Weighted cluster bounds for the Hubbard model with correlated hopping on the square lattice at n = 1

Spin-½ electrons move on an infinite two-dimensional lattice. The bond vectors, in the lattice basis, are (1,0), (0,1). Each site has four bonds.

  H = Σ_bonds [−t T_ij + κ(X_ij + X_ji)] + Σ_sites U d_i,

with T_ij = Σ_σ (c†_iσ c_jσ + h.c.), n_i = n_i↑ + n_i↓, d_i = n_i↑ n_i↓ and X_ij = Σ_σ (c†_iσ c_jσ + h.c.) n_i,−σ. Here t = 1, κ = 0.8 and U = 12. There is n = 1 electron per site, and e is the ground-state energy per site. How well do clusters of 2 to 8 sites bound e from below?

Bounds are rounded outwards (lower ones down, upper ones up), and levels are rounded down unless marked “about”. Unless stated otherwise, gaps and percentages come from the printed numbers.

Single bonds. Sharing each site's terms equally among its bonds writes H as a sum of two-site operators h.
  2 per cell: h = −T_12 + 0.8(X_12 + X_21) + 3(d_1 + d_2). Its covalent and even ionic singlets form [[0, −0.4], [−0.4, 3]]. With N = 0 to 4 electrons the lowest levels are 0, −1, 1.5 − 0.1√241 ≥ −0.0525, 2.4 and 6.
A bond holds N = 2 on average, and that level lies on the levels' lower convex hull, so e ≥ 2 × [−0.0525] = −0.1050.

Upper bounds come from trial states. Uncorrelated sites, filled at random so as to minimize just the on-site terms, have energy 0. A Hartree–Fock state in a doubled cell (local spins up to 0.50, hardly any net spin) gives e ≤ −0.01331. Separate strips holding 7/8 of the bonds, in matrix-product states of bond dimension 120, give e ≤ −0.01397. A gap is the distance from a lower bound to −0.01397, relative to the energy 0.01397 gained over the uncorrelated sites.

Anderson's clusters. Averaging a ground state over the lattice's symmetries keeps its energy and gives equivalent terms equal means. So if a cluster operator h has the same total coefficient, for each type of term, as one cell of H − μ Σ n_i, then e − μ = ⟨h⟩, which is at least the lowest level λ of h over all sectors of particle number and Sᶻ. Each bound has its own best μ, and a cluster's means refer to a mixture of the lowest states of h with the right density. The table gives the lower bound on e when each total is shared equally, and when the shares are optimized. Sites are named by position, so 10 is the site at (1,0).
row | sites | shape | bonds | largest sector | equal weights | optimized | gap | seconds
(a) | 00 01 10 | path | 2 | 9 | −0.05944 | −0.04245 | 204% | <0.1
(b) | 00 01 10 11 | 4-ring | 4 | 36 | −0.03957 | −0.03957 | 183% | <0.1
(c) | 00 01 02 11 | star | 3 | 36 | −0.04709 | −0.02582 | 85% | 0.1
(d) | 00 01 02 10 11 | 4-ring, one dangling site | 5 | 100 | −0.03656 | −0.02547 | 82% | 0.4
(e) | 01 10 11 12 21 | star | 4 | 100 | −0.04146 | −0.01841 | 32% | 0.1
(f) | 00 01 02 10 11 12 | two 4-rings | 7 | 400 | −0.03168 | −0.02455 | 76% | 0.5
(g) | 01 02 10 11 12 21 | 4-ring, two dangling sites | 6 | 400 | −0.03476 | −0.01831 | 31% | 1
(h) | 00 01 02 10 11 12 21 | two 4-rings, one dangling site | 8 | 1225 | −0.03086 | −0.01814 | 30% | 6
(i) | 00 01 02 10 11 12 20 21 | three 4-rings | 10 | 4900 | −0.02856 | −0.01797 | 29% | 20
(j) | 01 02 10 11 12 13 21 22 | two 4-rings, two dangling sites | 9 | 4900 | −0.03131 | −0.01765 | 26% | 14
With equal weights (e) and (j) each lose to some smaller cluster. Optimized, (c) with 4 sites beats every equal-weight row. At equal size, optimized (c) beats (b), (e) beats (d), (g) beats (f) and (j) beats (i) despite having fewer bonds.

Number the sites as listed, from 1. Row (a) has bonds 12 13. Its optimized weights, at μ = 7.46, round to
  h = −2(T_12 + T_13)/2 + 1.64(X_12 + X_13)/2 + 1.56(X_21 + X_31)/2 + 11.09 d_1 + 0.91(d_2 + d_3)/2 − 6.89 n_1 − 0.57(n_2 + n_3)/2.
With 0, 1, 2, … electrons the lowest levels are about 0.00, −7.18, −7.503, −7.502, −7.500, −7.29, −2.92. The proved minimum gives e ≥ −7.50349 + 7.46 = −0.04349. A separate certificate, not shown, has less rounded coefficients, and its own minimum over all particle numbers gives −0.04245.

Row (d) has bonds 12 14 23 25 45. Its optimized weights, at μ = 7.453, round to
  h = −1.277(T_12 + T_25)/2 − 0.11(T_14 + T_45)/2 − 0.613 T_23 + 0.985(X_12 + X_52)/2 + 0.098(X_14 + X_54)/2 + 1.044(X_21 + X_25)/2 + 0.5 X_23 + 0.475 X_32 + 0.098(X_41 + X_45)/2 + 0.933(d_1 + d_5)/2 + 10.75 d_2 + 0.188 d_3 + 0.129 d_4 − 0.58(n_1 + n_5)/2 − 6.674 n_2 − 0.111 n_3 − 0.088 n_4.
The levels are about 0.00, −6.85, −7.21, −7.40, −7.478, −7.478, −7.479, −7.432, −7.31, −7.08, −2.91. The proved minimum gives e ≥ −7.47863 + 7.453 = −0.02563. A separate certificate with less rounded coefficients gives −0.02547.

Row (e) has bonds 13 23 34 35. Its optimized weights, at μ = 7.37, round to
  h = −2(T_13 + T_23 + T_34 + T_35)/4 + 1.58(X_13 + X_23 + X_43 + X_53)/4 + 1.62(X_31 + X_32 + X_34 + X_35)/4 + 0.91(d_1 + d_2 + d_4 + d_5)/4 + 11.09 d_3 − 0.58(n_1 + n_2 + n_4 + n_5)/4 − 6.79 n_3.
The levels are about 0.00, −6.94, −7.17, −7.28, −7.389, −7.388, −7.387, −7.32, −7.26, −7.12, −2.74. The proved minimum gives e ≥ −7.38856 + 7.37 = −0.01856. A separate certificate with less rounded coefficients gives −0.01841.

Row (j) has bonds 12 14 25 34 45 47 56 58 78. In its certificate, at μ = 7.739, h is the sum over rows of the coefficient times the average of the operators.
operators | equal share | mean at equal shares (uncertified) | optimized coefficient, rounded
T_ij, total −2:
  T_12, T_78 | 2/9 | 0.21 | −0.033
  T_14, T_25, T_47, T_58 | 4/9 | 0.12 | −1.059
  T_34, T_56 | 2/9 | 0.18 | −0.526
  T_45 | 1/9 | 0.12 | −0.382
d_i, total 12:
  d_1, d_2, d_7, d_8 | 1/2 | 0.003 | 0.547
  d_3, d_6 | 1/4 | 0.001 | 0.161
  d_4, d_5 | 1/4 | 0.004 | 11.292
X_ij, total 3.2:
  X_12, X_21, X_78, X_87 | 2/9 | 0.10 | 0.06
  X_14, X_25, X_74, X_85 | 2/9 | 0.06 | 0.827
  X_34, X_65 | 1/9 | 0.09 | 0.413
  X_41, X_47, X_52, X_58 | 2/9 | 0.06 | 0.894
  X_43, X_56 | 1/9 | 0.09 | 0.445
  X_45, X_54 | 1/9 | 0.06 | 0.561
n_i, total −7.739:
  n_1, n_2, n_7, n_8 | 1/2 | 1.00 | −0.327
  n_3, n_6 | 1/4 | 1.00 | −0.091
  n_4, n_5 | 1/4 | 1.00 | −7.321
The levels are about 0.00, −4.09, −7.44, −7.55, −7.64, −7.70, −7.743, −7.757, −7.757, −7.757, −7.748, −7.721, −7.68, −7.61, −7.54, −5.68, −3.48. The proved minimum gives e ≥ −7.75681 + 7.739 = −0.01781. A separate certificate with less rounded coefficients gives −0.01765. Equal weights let ⟨T_12⟩ exceed ⟨T_45⟩ by 0.09, and the optimum brings both to about 0.09.

Reweighting (j) gains 0.01366, or 79% of its gap at equal weights. By the unrounded bounds of separate runs, reweighting only d_i gives 5% of that gain, only X_ij gives 5%, only T_ij gives 5% and only n_i gives under 1%. Reweighting all but d_i gives 5%, all but X_ij gives 94%, all but T_ij gives 93% and all but n_i gives 77%.

The gap 0.00368 of (j) splits among the terms of H by the difference of their uncertified means:
term | coefficient per site | mean in the bound | in the best trial state | part of the gap
T_ij | −2 | 0.08963 | 0.06955 | 0.04016
d_i | 12 | 0.00158 | 0.00116 | −0.00504
X_ij | 3.2 | 0.04457 | 0.03476 | −0.03139
These approximate parts add up to 0.00373.

Result: −0.01765 ≤ e ≤ −0.01397, a gap of 26%. The lower bound comes from the separate certificate for row (j). The best mean-field energy found, −0.01331, is too high by 0.00066 to 0.00434.